Two-electron density-matrix bounds for benzonitrile (C₇H₅N), (12e, 12o)

The model geometry is planar C2v, with these bond lengths in Å: C1–N 1.15; C1–C2 1.41; C2–C3, C2–C7 1.40; C3–C4, C6–C7 1.38; C4–C5, C5–C6 1.39; C3–H1, C7–H5 1.08; C4–H2, C6–H4 1.08; C5–H3 1.08. Angles: N–C1–C2 180°, C7–C2–C3 120°, C4–C3–C2 120°, H1–C3–C2 120°, H2–C4–C3 120°. H is the Coulomb Hamiltonian of 12 electrons in the 12 natural orbitals of a ¹A₁ CASSCF/6-31G solution, with 21 inner orbitals (14 a₁, 7 b₂) kept full. This finite model is defined by its integrals in double precision, and its lower bounds say nothing about the continuum.

Orbitals (C2v labels; main atomic weights):
1 (a₁): σ(C5–H3); H3 1s 43%, C5 2p 41%
2 (b₁): π(C–C); C3/C7 2p 31%, C4/C6 2p 28%, C2 2p 21%
3 (b₁): π(C1–N); C1 2p 41%, N 2p 41%
4 (b₂): in-plane π(C1–N); N 2p 53%, C1 2p 46%
5 (a₂): π(C3–C4, C6–C7); C3/C7 2p 51%, C4/C6 2p 49%
6 (b₁): π(C–C); C5 2p 29%, C2 2p 29%, C3/C7 2p 15%
7 (b₁): π*(C–N, C–C); C5 2p 29%, C2 2p 23%, C3/C7 2p 21%
8 (a₂): π*(C3–C4, C6–C7); C4/C6 2p 51%, C3/C7 2p 49%
9 (b₂): in-plane π*(C1–N); C1 2p 52%, N 2p 47%
10 (b₁): π*(C1–N); C1 2p 40%, N 2p 32%
11 (b₁): π*(C–C); C3/C7 2p 31%, C4/C6 2p 27%, C2 2p 20%
12 (a₁): σ*(C5–H3); H3 1s 54%, C5 2p 26%

The determinant Φ with occupations |222222000000⟩ lies at −322.3088 hartree. E is H's lowest singlet eigenvalue, in millihartree (mEh) from there, and −E will be called the correlation energy. How closely does each positivity condition bound E, and what does it forbid?

Energy bounds are rounded outwards (lower ones down, upper ones up). The gaps and percentages that follow come from the printed numbers, and are rounded down where marked ≥.

⟨H⟩ is linear in the one- and two-electron density matrices (the moments), so its minimum under conditions that every state obeys is a lower bound, here certified in interval arithmetic. The minimizing moments are called the optimum. With annihilators a, occupations n = a†a and their total N, ⟨B†B⟩ ≥ 0 for any linear combination B of monomials aa (D), a†a† (Q) or a†a (G). For aaa (T1) or a†aa (T2), the three-electron terms cancel in ⟨B†B + BB†⟩ ≥ 0. The moments are spin-invariant, and obey the sum rules ⟨X(N − 12)⟩ = ⟨XS_z⟩ = 0 for X = 1 or a†a. So the 12 electrons form 21 singlet and 45 triplet pairs, as do the 12 holes. The 1,482 distinct moments fill blocks of these sizes.
operators | A₁ | A₂ | B₁ | B₂
D, Q, spin 0 | 30 | 16 | 16 | 16
D, Q, spin 1 | 18 | 16 | 16 | 16
G, spin 0 | 48 | 32 | 32 | 32
G, spin 1 | 48 | 32 | 32 | 32
T1, spin 1/2 | 138 | 138 | 158 | 138
T1, spin 3/2 | 58 | 58 | 46 | 58
T2, spin 1/2 | 416 | 416 | 480 | 416
T2, spin 3/2 | 196 | 196 | 204 | 196

H couples Φ by V = 92 mEh to a function with occupations |222211110000⟩ that lies Δ = 648 above it, so those two alone reach about Δ/2 − √(V² + Δ²/4) = −13. Full CI (57,168 ¹A₁ functions) gives a state Ψ with the leading weights |222222000000⟩ 0.815, |222211110000⟩ 0.027, |222202020000⟩ 0.020, |222220200000⟩ 0.018, |222022002000⟩ 0.016, |221122001100⟩ 0.011 and occupations 1.981, 1.959, 1.937, 1.934, 1.898, 1.889, 0.116, 0.102, 0.066, 0.061, 0.038, 0.019. Ψ proves E ≤ −183.614 and is numerically exact, so a lower bound's gap to that is its own slack. Among cheaper upper bounds, CISD (199 functions) gives −159, CISDT (1,539 functions) gives −161 and CISDTQ (7,206 functions) gives −181.88.

In the ladder, Pauli caps each spin orbital at one electron. An eigenvalue is the least value of a condition's mean square over B with coefficients of norm 1, and the last column has those below −10⁻⁵ of the next two conditions, at each optimum.
conditions | E ≥ | gap | gap over −E | seconds | eigenvalues
D | −10898 | 10714.386 | 5835% | 0.9 | Q −5.0, G −30
D+Pauli | −7796 | 7612.386 | 4146% | 1.2 | Q −1.0, G −10
DQ | −4040 | 3856.386 | 2100% | 1.1 | G −5.0, T1 −0.50
DG | −213.3 | 29.686 | 16% | 1.9 | Q −0.054, T1 −0.056
DQG | −207.0 | 23.386 | 13% | 2.3 | T1 −0.019, T2 −0.025
DQG+T1 | −192.18 | 8.566 | 4.7% | 6.2 | T2 −0.0078
DQG+T2 | −185.348 | 1.734 | 0.94% | 46 | –
DQG+T1+T2 | −185.348 | 1.734 | 0.94% | 46 | –

D alone lets orbital 1 [σ(C5–H3)] hold 5.73 electrons, and Pauli closes 29% of the D gap.

The D+Pauli optimum violates Q, for example on orbital 1 [σ(C5–H3)]. For B = a†₁↑a†₁↓, B†B = (1−n₁↑)(1−n₁↓) = 1 − n₁↑ − n₁↓ + n₁↑n₁↓ has the mean 0.008 in Ψ, but −0.935 in that optimum. In all, Q closes 49% of the D+Pauli gap. Imposing this inequality alone gives E ≥ −7225, or 15% of the gain from Q.

The DQ optimum violates G, for example on orbitals 2 [π(C–C)], 3 [π(C1–N)] and 6 [π(C–C)]. Take B₁ = a†₆↑a₃↑ and B₂ = a†₂↑a₃↑.
rounded mean of | Ψ | DQ
B₁†B₁ = n₃↑(1−n₆↑) = n₃↑ − n₃↑n₆↑ | 0.053 | −0.237
B₂†B₂ = (1−n₂↑)n₃↑ = n₃↑ − n₂↑n₃↑ | 0.020 | −0.243
B₁†B₂ = −n₃↑a†₂↑a₆↑ | 0.000 | 0.740
The last column's −0.243 for B₂ is already impossible, and the cross term makes it worse. For B = B₁ − B₂, ⟨B†B⟩ = −0.237 − 0.243 − 2×0.740 = −1.960, against 0.073 in Ψ. In all, G closes 99.4% of the DQ gap. Imposing this 2×2 block alone gains next to nothing. All of G on these 3 orbitals gains next to nothing.

The DG optimum violates Q, for example on orbitals 1 [σ(C5–H3)], 5 [π(C3–C4, C6–C7)] and 8 [π*(C3–C4, C6–C7)]. Take B₁ = a†₈↑a†₈↓, B₂ = a†₅↑a†₅↓ and B₃ = a†₁↑a†₁↓.
rounded mean of | Ψ | DG
B₁†B₁ = (1−n₈↑)(1−n₈↓) = 1 − n₈↑ − n₈↓ + n₈↑n₈↓ | 0.925 | 0.930
B₂†B₂ = (1−n₅↑)(1−n₅↓) = 1 − n₅↑ − n₅↓ + n₅↑n₅↓ | 0.027 | 0.028
B₃†B₃ = (1−n₁↑)(1−n₁↓) = 1 − n₁↑ − n₁↓ + n₁↑n₁↓ | 0.008 | 0.010
B₁†B₂ = a₈↓a₈↑a†₅↑a†₅↓ = a†₅↑a†₅↓a₈↓a₈↑ | −0.148 | −0.151
B₁†B₃ = a₈↓a₈↑a†₁↑a†₁↓ = a†₁↑a†₁↓a₈↓a₈↑ | 0.000 | 0.062
B₂†B₃ = a₅↓a₅↑a†₁↑a†₁↓ = a†₁↑a†₁↓a₅↓a₅↑ | 0.000 | 0.005
For B = B₁ + 4B₂ − 4B₃, the last column gives ⟨B†B⟩ = 0.930 + 16×0.028 + 16×0.010 − 8×0.151 − 8×0.062 − 32×0.005 = −0.326, against 0.301 in Ψ. In all, Q closes 21% of the DG gap. Imposing this 3×3 block alone gains next to nothing. All of Q on these 3 orbitals gains next to nothing.

The DQG optimum violates T1, for example on orbitals 2 [π(C–C)], 5 [π(C3–C4, C6–C7)], 6 [π(C–C)], 7 [π*(C–N, C–C)], 8 [π*(C3–C4, C6–C7)] and 10 [π*(C1–N)]. Take B₁ = a₆↑a₅↑a₂↑, B₂ = a₁₀↑a₈↑a₂↑ and B₃ = a₈↑a₇↑a₂↑ (braces are anticommutators).
rounded mean of | Ψ | DQG
{B₁†, B₁} = n₂↑n₅↑n₆↑ + (1−n₂↑)(1−n₅↑)(1−n₆↑) = 1 − n₂↑ − n₅↑ − n₆↑ + n₂↑n₅↑ + n₂↑n₆↑ + n₅↑n₆↑ | 0.8841 | 0.8930
{B₂†, B₂} = n₂↑n₈↑n₁₀↑ + (1−n₂↑)(1−n₈↑)(1−n₁₀↑) | 0.0125 | 0.0105
{B₃†, B₃} = n₂↑n₇↑n₈↑ + (1−n₂↑)(1−n₇↑)(1−n₈↑) | 0.0139 | 0.0070
{B₁†, B₂} = [n₂↑ + (1−n₂↑)]a†₅↑a†₆↑a₁₀↑a₈↑ = a†₅↑a†₆↑a₁₀↑a₈↑ | −0.0208 | −0.0253
{B₁†, B₃} = [n₂↑ + (1−n₂↑)]a†₅↑a†₆↑a₈↑a₇↑ = a†₅↑a†₆↑a₈↑a₇↑ | −0.0707 | −0.0851
{B₂†, B₃} = −[n₂↑n₈↑ − (1−n₂↑)(1−n₈↑)]a†₁₀↑a₇↑ = (1 − n₂↑ − n₈↑)a†₁₀↑a₇↑ | 0.0006 | −0.0067
For B = B₁ + 3B₂ + 6B₃, the last column gives ⟨B†B + BB†⟩ = 0.8930 + 9×0.0105 + 36×0.0070 − 6×0.0253 − 12×0.0851 − 36×0.0067 = −0.1747, against 0.5454 in Ψ. In all, T1 closes 63% of the DQG gap. Imposing this 3×3 block alone gives E ≥ −206.8, or 1.3% of the gain from T1. All of T1 on these 6 orbitals gives E ≥ −205.8, or 8.1% of that gain.

The DQG optimum violates T2, for example on orbitals 2, 6 [π(C–C)] and 8 [π*(C3–C4, C6–C7)]. Take B₁ = a†₂↓a₈↑a₆↑ and B₂ = a†₆↓a₈↑a₂↑.
rounded mean of | Ψ | DQG
{B₁†, B₁} = (1−n₂↓)n₆↑n₈↑ + n₂↓(1−n₆↑)(1−n₈↑) = n₂↓ − n₂↓n₆↑ − n₂↓n₈↑ + n₆↑n₈↑ | 0.035 | 0.040
{B₂†, B₂} = n₂↑(1−n₆↓)n₈↑ + (1−n₂↑)n₆↓(1−n₈↑) | 0.010 | −0.002
{B₁†, B₂} = −[n₈↑ + (1−n₈↑)]a†₆↑a†₆↓a₂↓a₂↑ = −a†₆↑a†₆↓a₂↓a₂↑ | −0.008 | −0.014
The last column's −0.002 for B₂ is already impossible, and the cross term makes it worse. For B = B₁ + 2B₂, ⟨B†B + BB†⟩ = 0.040 − 4×0.002 − 4×0.014 = −0.024, against 0.043 in Ψ. In all, T2 closes 93% of the DQG gap. Imposing this 2×2 block alone gains next to nothing. All of T2 on these 3 orbitals gives E ≥ −206.8, or 0.9% of the gain from T2.

The DQG+T1 optimum violates T2, for example on orbitals 1 [σ(C5–H3)], 10 [π*(C1–N)], 11 [π*(C–C)] and 12 [σ*(C5–H3)]. Take B₁ = a†₁₀↑a₁₂↑a₁↑ and B₂ = a†₁₁↑a₁₂↑a₁↑.
rounded mean of | Ψ | DQG+T1
{B₁†, B₁} = n₁↑(1−n₁₀↑)n₁₂↑ + (1−n₁↑)n₁₀↑(1−n₁₂↑) = n₁₀↑ − n₁↑n₁₀↑ + n₁↑n₁₂↑ − n₁₀↑n₁₂↑ | 0.0005 | 0.0001
{B₂†, B₂} = n₁↑(1−n₁₁↑)n₁₂↑ + (1−n₁↑)n₁₁↑(1−n₁₂↑) | 0.0005 | −0.0004
{B₁†, B₂} = −[n₁↑n₁₂↑ − (1−n₁↑)(1−n₁₂↑)]a†₁₁↑a₁₀↑ = (1 − n₁↑ − n₁₂↑)a†₁₁↑a₁₀↑ | −0.0001 | −0.0011
The last column's −0.0004 for B₂ is already impossible, and the cross term makes it worse. For B = B₁ + B₂, ⟨B†B + BB†⟩ = 0.0001 − 0.0004 − 2×0.0011 = −0.0025, against 0.0008 in Ψ. In all, T2 closes 80% of the DQG+T1 gap. Imposing this 2×2 block alone gains next to nothing. All of T2 on these 4 orbitals gives E ≥ −192.16, or 0.3% of the gain from T2.

The optima's moments, here and above, are uncertified. In this selection, n with no arrow counts both spins, and S is an orbital's spin.
rounded mean of | Ψ | DQG+T1+T2 | DQG+T1 | DQG | DQ
n₁ | 1.981 | 1.981 | 1.978 | 1.978 | 1.000
n₂ | 1.959 | 1.958 | 1.957 | 1.947 | 1.000
n₃ | 1.937 | 1.935 | 1.932 | 1.929 | 1.000
n₄ | 1.934 | 1.932 | 1.928 | 1.928 | 1.000
n₅ | 1.898 | 1.896 | 1.888 | 1.886 | 1.000
n₆ | 1.889 | 1.887 | 1.879 | 1.872 | 1.000
n₇ | 0.116 | 0.119 | 0.130 | 0.135 | 1.000
n₈ | 0.102 | 0.105 | 0.114 | 0.113 | 1.000
n₉ | 0.066 | 0.068 | 0.071 | 0.072 | 1.000
n₁₀ | 0.061 | 0.062 | 0.064 | 0.069 | 1.000
n₁₁ | 0.038 | 0.038 | 0.038 | 0.049 | 1.000
n₁₂ | 0.019 | 0.019 | 0.020 | 0.022 | 1.000
a†₈↑a†₈↓a₅↓a₅↑ | −0.148 | −0.148 | −0.150 | −0.141 | 0.417
a†₉↑a†₉↓a₄↓a₄↑ | −0.139 | −0.140 | −0.143 | −0.146 | 0.000
a†₇↑a†₇↓a₆↓a₆↑ | −0.138 | −0.138 | −0.140 | −0.149 | 0.215
S₆·S₈ | −0.022 | −0.022 | −0.024 | −0.029 | 0.049
S₅·S₇ | −0.021 | −0.022 | −0.023 | −0.027 | −0.061

So −185.348 ≤ E ≤ −183.614. CISD provably holds at least 159/207.0 ≥ 76.8% of the correlation energy by DQG, and 159/185.348 ≥ 85.7% by DQG+T1+T2.